Contact forces on a line: energy bounds for AAABC with masses 1 : 3 : 1

Particles on a continuous line, at zero total momentum, have H = Σpᵢ²/2mᵢ − Σgᵢⱼ δ(xᵢ − xⱼ), with ħ = 1, masses m_A = 1, m_B = 3 and m_C = 1, and couplings g_AA = 2, g_AB = 2, g_AC = 1 and g_BC = 4. Like particles are bosons. Bound the bottom E of the spectrum of AAABC, and test its stability.

Bounds given as decimals are rounded outwards (lower ones down, upper ones up), and decimal values of ε down. Percentages come from the printed numbers.

Pairs. If the kinetic energy is shared out as Σaᵢⱼpᵢⱼ², with pᵢⱼ conjugate to xᵢ − xⱼ, each attractive pair contributes at least −g²/4a. With μ the reduced mass, the naive a = 1/(8μ) drops the pairs' overall motion, and Hall and Post's a = (mᵢ + mⱼ)/(2μΣm) does not. Their optimized version also mixes spectators' momenta into each pᵢⱼ (particles are numbered alphabetically). Percentages are gaps to the best upper bound, relative to its size.
The attractive pairs AA, AB, AC and BC get a = (1/4, 1/6, 1/4, 1/6) and E ≥ 3 × (−4) + 3 × (−6) + 3 × (−1) − 24 = −57 (139%), or a = (2/7, 8/21, 2/7, 8/21) and E ≥ 3 × (−7/2) + 3 × (−21/8) + 3 × (−7/8) − 21/2 = −63/2 (32%). With p₁₂ = (p₁ − p₂)/2, p₁₄ = (p₁ − p₄)/2 − (3/14)(p₂ + p₃) − (9/28)p₅, p₁₅ = (p₁ − p₅)/2 − (1/38)(p₂ + p₃) − (2/19)p₄ and p₄₅ = (p₄ − p₅)/2 + (1/4)(p₁ + p₂ + p₃), the shares can be a = (0.3786, 0.3175, 0.1949, 0.5451), rounded down, and E ≥ −28.56 (20%).

Orderings. Cut space into the orderings of the particles, and split each contact's g into shares y and y′ for the two orderings that meet there. In one ordering, give the particles numbers u that step up by y from left to right. Completing the squares |∂ᵢΨ + 2mᵢuᵢΨ|², with Σmu shifted to 0, absorbs those shares and leaves the energy ε = −2[Σmu² − (Σmu)²/Σm], so E ≥ min ε. One choice is y = g/2. Another is Barta's, 2mᵢuᵢ = −∂ᵢ ln ψ for ψ = exp(−Σκᵢⱼ|xᵢ − xⱼ|) with κ = μg, and then ε is ψ's local energy. Mirror images are counted together.
Here κ = 1 (AA), 3/2 (AB), 1/2 (AC) and 3 (BC).
ordering | ε for y = g/2 | 2mu from ψ | its ε
AAABC | −220/7 | −4, −2, 0, 3/2, 9/2 | −41/2
AAACB | −286/7 | −4, −2, 0, −3/2, 15/2 | −41/2
AABAC | −115/7 | −4, −2, −3/2, 3, 9/2 | −25
AABCA | −209/7 | −4, −2, −3/2, 7/2, 4 | −49/2
AACAB | −115/7 | −4, −2, −5/2, 1, 15/2 | −23
AACBA | −33 | −4, −2, −5/2, 9/2, 4 | −49/2
ABAAC | −131/7 | −4, −9/2, 1, 3, 9/2 | −53/2
ABACA | −13 | −4, −9/2, 1, 7/2, 4 | −26
ACAAB | −139/7 | −4, −7/2, −1, 1, 15/2 | −49/2
BAAAC | −187/7 | −15/2, −1, 1, 3, 9/2 | −25
Halving is limited by AAACB, where u = (0, 1, 2, 5/2, 9/2) and E ≥ −2[72 − 19²/7] = −286/7 (71%). Barta's choice is limited by ABAAC, and gives E ≥ −53/2 (11%).

Best shares. Maximizing min ε, with y + y′ ≥ g at each contact, is a convex problem, whose solution is rounded here. The last column compares its multipliers with the orderings' probabilities in the best one-term trial state, each rounded so that they add up to 1.
ordering | y | ε | probability
AAABC | 1, 1, 0.511, 2.006 | −23.93 | 0.133 / 0.146
AAACB | 1, 1, −0.478, 1.994 | −23.92 | 0.077 / 0.086
AABAC | 1, 0.882, 1.489, 0.874 | −23.91 | 0.130 / 0.129
AABCA | 1, 0.774, 2.007, 0.126 | −23.93 | 0.150 / 0.145
AACAB | 1, −0.02, 1.478, 0.927 | −23.91 | 0.062 / 0.066
AACBA | 1, −0.175, 1.993, 1.073 | −23.92 | 0.131 / 0.127
ABAAC | 1.233, 1.118, 1, 0.72 | −23.93 | 0.100 / 0.093
ABACA | 1.145, 1.226, 1.175, 0.28 | −23.92 | 0.110 / 0.105
ACAAB | 0.403, 1.02, 1, 0.855 | −23.93 | 0.055 / 0.055
BAAAC | 0.767, 1, 1, 0.597 | −23.92 | 0.052 / 0.048
So E ≥ −23.93, and with six decimals in y, E ≥ −23.918 (0.17%, 0.09 s).

Upper bounds. The state exp(−Σ c × gap between neighbours) is continuous if each rate c depends only on the two groups that the gap separates, and an ordering then has weight Π1/c, as does its mirror image.
Barta's ψ has c = 4 (A|AABC), 15/2 (B|AAAC), 9/2 (C|AAAB), 6 (AA|ABC), 17/2 (AB|AAC), 15/2 (AC|AAB) and 6 (BC|AAA), and the weighted mean of its ε gives E ≤ −23.80. Rates (4, 7.7, 4.5, 6.1, 8.4, 7.4, 6.5) give −23.855, and a sum of six such terms gives −23.877 (11 s).

Result. The same method bounds the fragments, whose energies are the break-up thresholds. For the whole cluster, −23.918 ≤ E ≤ −23.877. The thresholds obey E(AABC) ≥ −14.470, E(AAAB) ≥ −12.515, E(AAA) + E(BC) ≥ −10.000 and E(ABC) + E(AA) ≥ −9.815, and the rest are no lower than the last, so AAABC is stable by at least 9.4.